Choosing N-representability conditions beyond P, Q and G: 5 electrons in 5 orbitals of the radical [CH2][SiH]=S with its H4–C–Si–S dihedral at 120°

The radical CH₃SSi (SMILES [CH2][SiH]=S), turned about its C–Si bond so that the dihedral H4–C–Si–S is 120° (from 180°). Bond lengths in Å: C–Si 1.81; Si–S 2.01. We keep 5 electrons in 5 localized ROHF/cc-pVDZ orbitals of the doublet, and freeze the other 34. Filled in the mean field: 1 = σ(C–Si), 2 = π(Si–S). Half filled: 3 = p(C). Empty: 4 = π*(Si–S), 5 = σ*(C–Si).

H = Σ h_pq E_pq + ½ Σ (pq|rs)(E_pq E_rs − δ_qr E_ps), where E_pq = a_p†a_q + b_p†b_q, and a and b annihilate up and down electrons. Our bounds are for this finite model, defined by these rounded integrals, with h_pq = h_qp, (pq|rs) = (qp|rs) = (rs|pq) and all others zero. Repulsion integrals under 2 were replaced by their mean field. All energies are in millihartree.
h11 = −2207, h22 = −1344, h33 = −1658, h44 = −1272, h55 = −1293, h12 = −1, h13 = −24, h15 = −119, h23 = −44, h24 = −72, h34 = 26, h35 = 11, h45 = 4
(11|11) = 634, (11|22) = 214, (11|33) = 466, (11|44) = 305, (11|55) = 483, (22|22) = 386, (22|33) = 181, (22|44) = 296, (22|55) = 239, (33|33) = 505, (33|44) = 243, (33|55) = 383, (44|44) = 332, (44|55) = 307, (55|55) = 423
(12|12) = 3, (13|13) = 52, (14|14) = 13, (15|15) = 99, (23|23) = 5, (24|24) = 66, (25|25) = 5, (34|34) = 13, (35|35) = 18, (45|45) = 21
(11|13) = 3, (11|15) = 78, (11|23) = 24, (11|24) = 51, (11|34) = −25, (11|45) = −2, (22|13) = 9, (22|15) = −25, (22|23) = −19, (22|24) = −55, (22|34) = 19, (22|35) = −6, (33|13) = 2, (33|15) = 97, (33|23) = 22, (33|24) = 29, (33|34) = −48, (33|35) = 2, (33|45) = −2, (44|13) = 2, (44|15) = −30, (44|24) = 24, (44|34) = 13, (55|13) = 3, (55|15) = 44, (55|23) = 14, (55|24) = 41, (55|34) = −15
(12|13) = 6, (12|14) = 5, (12|25) = −3, (12|45) = −7, (13|24) = −2, (13|25) = −2, (13|35) = 18, (13|45) = −13, (14|25) = −6, (14|35) = −6, (14|45) = −13, (15|23) = 5, (15|24) = −10, (15|34) = −26, (23|24) = 13, (23|34) = −4, (24|34) = −2, (24|35) = 3, (25|35) = 2, (25|45) = 7

How cheaply can we bound the energy E of the lowest doublet to within 0.4? The variational 2-RDM (two-electron reduced density matrix) lower bound, or bootstrap, is a semidefinite program. Its unknowns are the one- and two-body moments (expectation values), and it minimizes ⟨H⟩ under conditions that the true state meets. The moments that it finds, the minimizer, need not be those of any state. They can be taken real, and averaged over spin rotations. For an open shell, averaging over rotations makes the program smaller but the bound weaker. We start with the sum rules ⟨N⟩ = 5, ⟨E_pq N⟩ = 5⟨E_pq⟩ and ⟨S²⟩ = ¾, and with ⟨O†O⟩ ≥ 0 for every O that removes two electrons (the P condition), adds two (Q) or moves one (G). At each step we try further conditions, going on to larger ones, up to a limit, if none gains much. We shortlist them by their results, and from that list keep the cheapest that meets the target, or else the cheapest that gains at least three quarters as much as the best.

For orbital 1, say, n1 = E11, m1 = 2 − n1, q1 = n1 − 1, S1 is its spin, and z1, s1 and d1 project on zero, single and double occupation. A configuration lists the number of electrons in each orbital. The upper bound comes from a truncated configuration-interaction (CI) trial state, here CI in the configurations 22100, 20120, 21110, 02102, 20210, 12101, 21200, 12011, 11111, 11201, 00122 and 02120, at −5670.559. Its main configurations, with their weights rounded down, are 22100 97.1%, 20120 1.6%, 02102 0.37%, 21110 0.36%, 20210 0.12%, 12101 0.10%. We build several such states with the help of full CI, which is affordable here, and pick one with a small error. Full CI also guides the search, by showing how much is left to gain. Numbers are computed in floating point unless they are called proved. Proved bounds are rounded outwards. Unproved energies and gains can be off by 1 in their last digit, as we round them so that they add up. Working uses the printed numbers, an expectation value given without working uses the unrounded moments, and a 0 may be a small number rounded.

Step 1. P, Q and G give −5674.146, which leaves a gap of 3.587. We show a few of the moments, rounded, in units of 10⁻⁴. We mostly pick ones that differ a lot from the trial state's, or that a test below depends on.
moment | meaning | trial state | minimizer
z2 | π(Si–S) empty | 182 | 205
m1m2 | holes in σ(C–Si) times holes in π(Si–S) | 8 | 170
m2n4 | holes in π(Si–S) times electrons in π*(Si–S) | 743 | 851
m2n5 | holes in π(Si–S) times electrons in σ*(C–Si) | 8 | 153
S2·S3 | spin correlation of π(Si–S) and p(C) | 9 | 68
E51 | an electron from σ(C–Si) to σ*(C–Si) | −55 | −63
E51² | a pair from σ(C–Si) to σ*(C–Si) | −1234 | −1410
Against the trial state, the minimizer changes the terms of H that move no electrons by +4.93. Among the others, it saves most on moving an electron from σ(C–Si) to σ*(C–Si) (−1.87), then a pair from σ(C–Si) to σ*(C–Si) (−1.74), then two electrons from σ(C–Si) and p(C) to π*(Si–S) and σ*(C–Si) (−1.64).

Erdahl's T1 condition is ⟨O†O + OO†⟩ ≥ 0 for any sum O of products of three annihilators. The three-body terms cancel. T2 is like T1, but for products of a creator followed by two annihilators. The negative eigenvalues of the whole T1 matrix, over spin orbitals, add up to −850 in those units, with most weight on products of the orbitals 234 (18%), 245 (10%), 145 (10%) and 135 (10%). Those of T2 add up to −3774, led by 2†23 (5%), 2†15 (5%), 1†24 (5%) and 4†24 (5%).

To find the numbered tests, we scan thousands of simple inequalities at the minimizer, and pick a few that it breaks, favouring short ones with a large estimated gain. For contrast, we sometimes add one that it meets.

(1) An odd number of electrons in π(Si–S), p(C) and π*(Si–S) leaves a net spin. With Y = m2 − q3 − n4 and T = S2 − S3 − S4, Y + 2Tz is odd, so its square is at least 1, and averaging over rotations gives 3Y² + 4T² ≥ 3.
⟨Y²⟩ = ⟨1 + m2 + n4 + 2 z2 − s3 + 2 d4 − 2 m2q3 − 2 m2n4 + 2 q3n4⟩ = 10000 + 481 + 450 + 2(205) − 9957 + 2(203) − 2(56) − 2(851) + 2(14) = 4
⟨T²⟩ = ⟨¾ s2 + ¾ s3 + ¾ s4 − 2 S2·S3 − 2 S2·S4 + 2 S3·S4⟩ = ¾(72) + ¾(9957) + ¾(44) − 2(68) − 2(−22) + 2(−48) ≈ 7367
⟨3Y² + 4T² − 3⟩ = 3(4) + 4(7367) − 30000 = −520, which is impossible. The trial state gives 128.

(2) The spin of p(C) can couple to π(Si–S) only while that holds one electron, and S2·S3 is −¾ in a singlet and ¼ in a triplet. So S2·S3 ≤ ¼ s2.
⟨¼ s2 − S2·S3⟩ = ¼(72) − 68 = −50, which is impossible. The trial state gives 3.5.

Three sets in braces give the orbitals for each of O's three factors. Doublet or quartet limits O to that spin. We can ask that a few orbitals have a positive reduced density matrix, with only the electron numbers and spins that the other orbitals can complete. Its higher moments are new unknowns, shared with any other condition on those orbitals.
A condition's cost is its number of Lagrange multipliers: one for an equation or inequality, and r(r + 1)/2 for each spin block with r rows, which makes 1000 for P, Q and G. Its least eigenvalue is that of its matrix at the current minimizer, in the moments' units, with a row for each distinct product of operators. Its gain is the rise in the bound when we add it and solve again. A density matrix has a row for each allowed state. Higher moments are chosen to make the least eigenvalue as large as possible, even where kept conditions share them.
To search for good orbitals for a type of condition, we estimate the gains of many choices, solve with up to three of the most promising, and list the best. Other candidates may just take the orbitals of a numbered test. In all we solve with 12 conditions, and list 7.
condition | cost | least eigenvalue | gain
(2) alone | 1 | – | 0.076
(1) for every choice of orbitals | 30 | – | 0.059
doublet T2 on {2,3}†{3}{2,4} | 36 | −72 | 0.086
density matrix of {2,3,4} | 103 | −7.3 | 0.358
T2 on {1,5}†{1,3}{3,5} | 126 | −34 | 0.780
T1 on {3,4}{1,3,5}{1,3,5} | 130 | −28 | 1.272
density matrices of all pairs | 150 | −28 | 0.152
We keep T1 on {3,4}{1,3,5}{1,3,5}, and the gap falls to 2.315.

Step 2.
moment | meaning | trial state | minimizer
m1m2 | holes in σ(C–Si) times holes in π(Si–S) | 8 | 147
m1n5 | holes in σ(C–Si) times electrons in σ*(C–Si) | 177 | 230
m2n4 | holes in π(Si–S) times electrons in π*(Si–S) | 743 | 845
S2·S3 | spin correlation of π(Si–S) and p(C) | 9 | 69
E51E43 | electrons from σ(C–Si) to σ*(C–Si) and from p(C) to π*(Si–S) | 354 | 561

The negative eigenvalues of T1 add up to −560, led by 234 (25%), 245 (11%), 125 (7%) and 145 (6%). Those of T2 add up to −2478, led by 2†23 (7%), 4†24 (6%), 3†24 (5%) and 4†25 (5%).

(3) X = m1 − n5, or 2 less the electrons in σ(C–Si) and σ*(C–Si), takes integer values, so X² ≥ X.
⟨X⟩ = ⟨m1 − n5⟩ = 136 − 123 = 13
⟨X²⟩ = ⟨m1 + n5 + 2 z1 + 2 d5 − 2 m1n5⟩ = 136 + 123 + 2(51) + 2(52) − 2(230) = 5
⟨½X(X − 1)⟩ = ½(5) − ½(13) = −4, which is impossible. The trial state gives 0.7. Mixing in 4/4.7 ≈ 85% of the trial state would repair it, so alone it can close at most that much of the gap.

(4) An odd number of electrons in π(Si–S), p(C) and π*(Si–S) leaves a net spin. With Y = m2 − q3 − n4 and T = S2 − S3 − S4 − 2 S5, Y + 2Tz is odd, so 3Y² + 4T² ≥ 3.
⟨Y²⟩ = ⟨1 + m2 + n4 + 2 z2 − s3 + 2 d4 − 2 m2q3 − 2 m2n4 + 2 q3n4⟩ = 10000 + 487 + 452 + 2(206) − 9944 + 2(203) − 2(65) − 2(845) + 2(6) = 5
⟨T²⟩ = ⟨¾ s2 + ¾ s3 + ¾ s4 + 3 s5 − 2 S2·S3 − 2 S2·S4 − 4 S2·S5 + 2 S3·S4 + 4 S3·S5 + 4 S4·S5⟩ = ¾(74) + ¾(9944) + ¾(47) + 3(20) − 2(69) − 2(−20) − 4(3) + 2(−52) + 4(−7) + 4(−8) ≈ 7335
⟨3Y² + 4T² − 3⟩ = 3(5) + 4(7335) − 30000 = −645, which is impossible. The trial state gives 228. So alone it can close at most 645/873 ≈ 74% of the gap.

T2′ extends T2 by letting each of its two squares add its own single annihilators, on any of the same orbitals, to O. Braces limit O to some orbitals.
We solve with 20 conditions, and list 12.
condition | cost | least eigenvalue | gain
(4) alone | 1 | – | 0.026
(3) alone | 1 | – | 0.012
density matrix of {1,5} | 15 | −0.64 | 0.015
doublet T2 on {2,3,4}†{2}{3} | 21 | −75 | 0.048
T2 on {2,3,4}†{2}{3} | 27 | −75 | 0.048
(4) for every choice of orbitals | 60 | – | 0.026
T2′ on {2,3} | 81 | −70 | 0.053
density matrix of {2,3,4} | 103 | −7.5 | 0.259
T2 on {1,5}†{1,3}{3,5} | 126 | −2.9 | 0.015
doublet T1 on {1,2}{4,5}{1,2,3} | 136 | −64 | 0.245
T1 on {2,3,4,5} | 220 | −68 | 0.407
quartet T2 on {2,3,4,5}†{1,4,5}{2,4,5} | 300 | −24 | 0.481
The last addition has cut the gain of T2 on {1,5}†{1,3}{3,5} from 0.780 to 0.015. We keep T1 on {2,3,4,5}, and the gap falls to 1.908.

Step 3.
moment | meaning | trial state | minimizer
m1m2 | holes in σ(C–Si) times holes in π(Si–S) | 8 | 118
m1n5 | holes in σ(C–Si) times electrons in σ*(C–Si) | 177 | 223
m2n5 | holes in π(Si–S) times electrons in σ*(C–Si) | 8 | 106
E41² | a pair from σ(C–Si) to π*(Si–S) | −164 | −476
E51E43 | electrons from σ(C–Si) to σ*(C–Si) and from p(C) to π*(Si–S) | 354 | 547

The negative eigenvalues of T1 add up to −329, led by 125 (13%), 245 (12%), 234 (8%) and 145 (8%). Those of T2 add up to −1380, led by 4†15 (6%), 4†25 (5%), 1†24 (5%) and 2†14 (4%).

(5) This tests the amplitude for moving a pair from σ(C–Si) to π*(Si–S) with the T2′ operators u = n5a4, v = m1a4, w = E31a4 and x = E41a1, writing (u,v) for ⟨u†v + vu†⟩.
(u,u) = ⟨n5 + 2 d5⟩ = 121 + 2(48) = 217
(v,v) = ⟨m1 + 2 z1⟩ = 133 + 2(50) = 233
(w,w) = ⟨½ m1 + ½ n4 + ½ m1q3 − ½ m1n4 − ½ q3n4 − 2 S1·S3⟩ = ½(133) + ½(439) + ½(21) − ½(106) − ½(16) − 2(−8) = 251.5
(x,x) = ⟨1 − m1 − ½ n4 + z1 + ½ m1n4⟩ = 10000 − 133 − ½(439) + 50 + ½(106) = 9750.5
(u,v) = ⟨m1n5⟩ = 223
(u,w) = ⟨E31n5⟩ = 2
(u,x) = 0
(v,w) = ⟨E31m1 + ½ E31n4⟩ = 0 + ½(89) = 44.5
(v,x) = ⟨E41²⟩ = −476
(w,x) = ⟨−E41E43⟩ = 19
For O = 20u − 20v + 3w − x, (O,O) = 400(217) + 400(233) + 9(251.5) + 9750.5 − 800(223) + 120(2) − 40(0) − 120(44.5) + 40(−476) − 6(19) = −10640, which is impossible. The trial state gives 6501.

We solve with 11 conditions, and list 7.
condition | cost | least eigenvalue | gain
(5) with any coefficients | 10 | −14 | 0.169
(5) for every choice of orbitals | 120 | – | 0.109
doublet T2 on {1,5}†{2,4}{2,3,4} | 136 | −22 | 0.328
T2 on {1,5}†{2,4}{2,3,4} | 157 | −22 | 0.328
doublet T1 on {1,2,4,5} | 210 | −15 | 0.491
T1 on {1,2,4,5} | 220 | −15 | 0.491
quartet T2 on {2,3,4,5}†{1,4,5}{2,4,5} | 300 | −14 | 0.311
We keep doublet T1 on {1,2,4,5}, and the gap falls to 1.417.

Step 4.
moment | meaning | trial state | minimizer
m1m2 | holes in σ(C–Si) times holes in π(Si–S) | 8 | 106
m1n5 | holes in σ(C–Si) times electrons in σ*(C–Si) | 177 | 212
m2n5 | holes in π(Si–S) times electrons in σ*(C–Si) | 8 | 108
E51E43 | electrons from σ(C–Si) to σ*(C–Si) and from p(C) to π*(Si–S) | 354 | 517
E52E13 | electrons from π(Si–S) to σ*(C–Si) and from p(C) to σ(C–Si) | 0 | 33
Against the trial state, the minimizer changes the terms of H that move no electrons by +2.52. Among the others, it saves most on moving two electrons from σ(C–Si) and p(C) to π*(Si–S) and σ*(C–Si) (−0.89), then a pair from σ(C–Si) to σ*(C–Si) (−0.73), then an electron from σ(C–Si) to σ*(C–Si) (−0.51).

The negative eigenvalues of T1 add up to −249, led by 234 (15%), 145 (12%), 125 (11%) and 245 (10%). Those of T2 add up to −887, led by 3†15 (7%), 2†15 (6%), 2†23 (4%) and 1†24 (4%).

(6) An orbital that is empty or doubly occupied acts as a spin ½ (Anderson's pseudospin), which adding a pair flips. W = ¼[(n3 − 1)(n5 − 1) − (E35² + E53²)] is a product of the pseudospins of p(C) and σ*(C–Si). It is ¼ or −¾ if neither is singly occupied, and otherwise 0. So W ≤ ¼(1 − s3).
⟨¼(1 − s3) − W⟩ = ⟨¼ + ¼ q3 − ¼ s3 − ¼ q3n5 + ½ E53²⟩ = 2500 + ¼(40) − ¼(9954) − ¼(25) + ½(−21) = 4.75, so it holds. The trial state gives 12.6.

(7) This tests the amplitude for moving two electrons from π(Si–S) and p(C) to σ(C–Si) and σ*(C–Si) with the T2′ operators u = E25a1, v = n5a3 and w = m1a3.
(u,u) = ⟨m1 − ½ m1m2 − ½ m1n5 + ½ m2n5 − 2 S2·S5⟩ = 122 − ½(106) − ½(212) + ½(108) − 2(0) = 17
(v,v) = ⟨n5 + 2 d5⟩ = 122 + 2(47) = 216
(w,w) = ⟨m1 + 2 z1⟩ = 122 + 2(46) = 214
(u,v) = ⟨−½ E52E13⟩ = −½(33) = −16.5
(u,w) = ⟨½ E52E13⟩ = ½(33) = 16.5
(v,w) = ⟨m1n5⟩ = 212
For O = u + v − w, (O,O) = 17 + 216 + 214 + 2(−16.5) − 2(16.5) − 2(212) = −43, which is impossible. The trial state gives 16.3. So alone it can close at most 43/59.3 ≈ 73% of the gap.

We solve with 22 conditions, and list 11.
condition | cost | least eigenvalue | gain
(7) alone | 1 | – | 0.006
(7) with any coefficients | 6 | −14 | 0.007
T2′ on {1,2} | 81 | 11 | 0.000
density matrices of all pairs | 150 | −0.20 | 0.000
T1 on {1,2,4,5} | 220 | 0 | 0.000
doublet T1 on {1,3,5}{2,3,4}{2,3,4} | 300 | −16 | 0.308
T2 on {1,2,5}†{2,4}{2,3,4} | 345 | −12 | 0.124
T2 on {1,2,5}†{2,3}{3,4,5} | 681 | −10 | 0.111
density matrix of {1,3,4,5} | 750 | −0.71 | 0.823
T2′ on {2,3,4,5}†{1,3}{1,5} | 819 | −6.1 | 0.152
all of T1 | 875 | −20 | 0.600
We keep the density matrix of {1,3,4,5}, and the gap falls to 0.594.

Step 5.
moment | meaning | trial state | minimizer
m2 | holes in π(Si–S) | 414 | 434
n4 | electrons in π*(Si–S) | 400 | 420
m1n4 | holes in σ(C–Si) times electrons in π*(Si–S) | 16 | 36
E51 | an electron from σ(C–Si) to σ*(C–Si) | −55 | −54
E51² | a pair from σ(C–Si) to σ*(C–Si) | −1234 | −1264

The negative eigenvalues of T1 add up to −44, led by 245 (18%), 124 (12%), 145 (11%) and 135 (10%). Those of T2 add up to −138, led by 2†23 (7%), 3†15 (6%), 3†24 (5%) and 1†24 (5%).

We solve with 8 conditions, and list 5.
condition | cost | least eigenvalue | gain
T2′ on {1,2} | 81 | 10 | 0.000
density matrices of all pairs | 150 | 0.09 | 0.000
doublet T2 on {1,5}†{2,3,4}{2,3,4} | 171 | −2.8 | 0.015
T2 on {1,2,3,4,5}†{1}{1,2,3,5} | 750 | −1.7 | 0.023
doublet T1 | 820 | −7.3 | 0.167
We keep doublet T1, and the gap falls to 0.427.

Step 6. The unit is now 10⁻⁵.
moment | meaning | trial state | minimizer
m2 | holes in π(Si–S) | 4138 | 4362
n4 | electrons in π*(Si–S) | 3997 | 4192
S3·S4 | spin correlation of p(C) and π*(Si–S) | −212 | −286
E51 | an electron from σ(C–Si) to σ*(C–Si) | −550 | −521
E51² | a pair from σ(C–Si) to σ*(C–Si) | −12340 | −12588

The whole T1 matrix has hardly any negative part. The negative eigenvalues of T2 add up to −290, led by 2†23 (16%), 3†24 (14%), 4†24 (10%) and 2†24 (4%).

Three-positivity is ⟨O†O⟩ ≥ 0 for every O with terms of degree one and three, with the three-body moments as new unknowns.
We solve with 13 conditions, and list 9.
condition | cost | least eigenvalue | gain
T2 on {1,2,3,4,5}†{2,4}{3,4} | 750 | −1.8 | 0.000
T2 on {1,2,3,4,5}†{1}{1,2,3,5} | 750 | 8.2 | 0.000
doublet T2 on {1,2,3,4,5}†{2,4}{2,3,4} | 820 | −9.2 | 0.001
all of T1 | 875 | 0 | 0.000
three-positivity on {2,3,4} | 1094 | −28 | 0.014
T2′ on {1,2,3,4}†{2,4}{2,3,4,5} | 1921 | −62 | 0.021
T2′ on {1,2,3,4} | 2928 | −56 | 0.009
doublet T2 | 7875 | −61 | 0.059
all of T2′ | 10455 | −126 | 0.180
We keep doublet T2, and the gap falls to 0.368.

These six additions cost 10005, and meet the target. Leaving out each addition in turn would lose 0.000, 0.000, 0.000, 0.181, 0.013 and 0.059. So doublet T1, the costliest that the target can spare, could now be dropped, which would save 820 and leave a gap of 0.381. For comparison, P, Q and G would leave 0.817 with all of T1 at a cost of 875, or 0.283 with all of T2′ at a cost of 10455.

For the member of the multiplet with Sz = S, which S₊ annihilates, instead of the average over rotations, P, Q and G alone would cost 2795 and leave an energy gap of 1.401.

For the conditions that we kept, the Lagrange multipliers write H as a constant plus terms with nonnegative expectation values (a sum-of-squares certificate, too long to print). Rounding them and the trial state, checking in exact arithmetic and rounding the result outwards proves −5670.928 ≤ E ≤ −5670.559.
Evaluating the certificate in the trial state shows where the remaining gap is, rounded so as to add up: 0.010 in P, 0.019 in Q, 0.097 in G, 0.077 in the density matrix of {1,3,4,5}, 0.039 in doublet T1 and 0.126 in doublet T2. The other conditions have under 0.001 each. Full CI gives −5670.782, so 0.223 of the gap is the trial state's own error.